Low levels of the arctan-regularized Coulomb potential, bounded by tangent power laws

In the continuum in three dimensions, H = −½∇² + V(r) in atomic units, with V(r) = −arctan(4r)/r. A level (n,ℓ) has n radial nodes and angular momentum ℓ. Bound (0,0), (0,1), (1,0), (1,1), (2,0), (1,2), (0,4), (2,1) and (3,0), with errors relative to each level's binding energy.

Bounds are rounded outwards (lower ones down, upper ones up). Errors and gaps come from the printed numbers.

Here V′ = arctan(4r)/r² − 4/(r(1 + 16r²)) is positive, and V″ = 8(1 + 32r²)/(r²(1 + 16r²)²) − 2 arctan(4r)/r³. If V is a convex function of h(r), each tangent c + a h lies below V and bounds every level from below, by min–max. Concavity gives upper bounds. Any contact radius t is valid. The tables round the best t, and give the tangent's a and c, the level in the potential a h, and the bound that results. Errors are measured from the middle of the node count's intervals, in the last table.

For h = −1/r, rV″ + 2V′ = 128r/(1 + 16r²)² is positive, so V is convex in h. Then a = arctan(4t) − 4t/(1 + 16t²) and c = −4/(1 + 16t²). The Coulomb levels give E ≥ c − 0.5a²/N², with N = n + ℓ + 1. This is best where t³V′ = t arctan(4t) − 4t²/(1 + 16t²) equals N².
level | N | t | a | c | level of a h | lower | error
(0,0) | 1 | 0.94 | 1.06247 | −0.2642 | −0.5644 | −0.829 | 17%
(0,1) | 2 | 2.9 | 1.39923 | −0.02951 | −0.24473 | −0.2743 | 3.4%
(1,0) | 2 | 2.9 | 1.399 | −0.0295 | −0.2447 | −0.275 | 20%
(1,1) | 3 | 6 | 1.4876 | −0.00693 | −0.12294 | −0.1299 | 4.9%
(2,0) | 3 | 6 | 1.4876 | −0.0069 | −0.1229 | −0.130 | 16%
(1,2) | 4 | 10.5 | 1.5232 | −0.00227 | −0.07250 | −0.0748 | 1.8%
(0,4) | 5 | 16.2 | 1.539937 | −0.0009524 | −0.0474281 | −0.04839 | 0.24%
(2,1) | 4 | 10.5 | 1.5232 | −0.00227 | −0.07250 | −0.0748 | 4.7%
(3,0) | 4 | 10.5 | 1.5232 | −0.00227 | −0.07250 | −0.0748 | 13%

For h = r², rV″ − V′ = 4(3 + 80r²)/(r(1 + 16r²)²) − 3 arctan(4r)/r² is negative, so V is concave in h. Then a = 0.5 arctan(4t)/t³ − 2/(t²(1 + 16t²)) and c = 2/(1 + 16t²) − 1.5 arctan(4t)/t. The oscillator gives E ≤ c + M√(0.5a), with M = 4n + 2ℓ + 3. This is best where t³V′ = t arctan(4t) − 4t²/(1 + 16t²) equals 0.25M².
level | M | t | a | c | level of a h | upper | error
(0,0) | 3 | 1.75 | 0.12025 | −1.1848 | 0.7356 | −0.449 | 37%
(0,1) | 5 | 4.3 | 0.009149 | −0.5210 | 0.3382 | −0.182 | 31%
(1,0) | 7 | 8.1 | 0.001420 | −0.2833 | 0.1865 | −0.096 | 58%
(1,1) | 9 | 13.2 | 0.0003332 | −0.1756 | 0.1162 | −0.059 | 52%
(2,0) | 11 | 19.6 | 0.0001026 | −0.1189 | 0.0788 | −0.040 | 64%
(1,2) | 11 | 19.6 | 0.0001026 | −0.11891 | 0.07879 | −0.0401 | 45%
(0,4) | 11 | 19.6 | 0.0001026 | −0.11891 | 0.07879 | −0.0401 | 17%
(2,1) | 13 | 27 | 0.00003943 | −0.08658 | 0.05772 | −0.0288 | 60%
(3,0) | 15 | 36 | 0.000016685 | −0.06506 | 0.04333 | −0.0217 | 67%

A validated node count gives the true levels. They are shown with the gap between the best bounds above, the uncertified mean radius, and the local power 1 + rV″/V′ there:
level | E between | envelope gap | ⟨r⟩ | power
(0,0) | −0.7098 and −0.7097 | 54% | 1.50 | −0.75
(0,1) | −0.26529 and −0.26528 | 35% | 3.64 | −0.91
(1,0) | −0.2297 and −0.2296 | 78% | 4.97 | −0.93
(1,1) | −0.12384 and −0.12383 | 57% | 8.72 | −0.96
(2,0) | −0.1122 and −0.1121 | 80% | 10.3 | −0.97
(1,2) | −0.07347 and −0.07346 | 47% | 14.0 | −0.98
(0,4) | −0.048277 and −0.048276 | 17% | 17.9 | −0.98
(2,1) | −0.07142 and −0.07141 | 64% | 15.7 | −0.98
(3,0) | −0.06619 and −0.06618 | 80% | 17.6 | −0.98

Of the eight steps between these levels in order of energy, the envelopes prove (0,0) < (0,1). Convexity in −1/r itself (Baumgartner–Grosse–Martin) puts (1,0) above (0,1), (2,0) above (1,1), (2,1) above (1,2) and (3,0) above (2,1), in fact by 0.036, 0.012, 0.0021 and 0.0052. Concavity in r² puts (2,0) below (1,2) and (1,2) below (0,4), in fact by 0.039 and 0.025.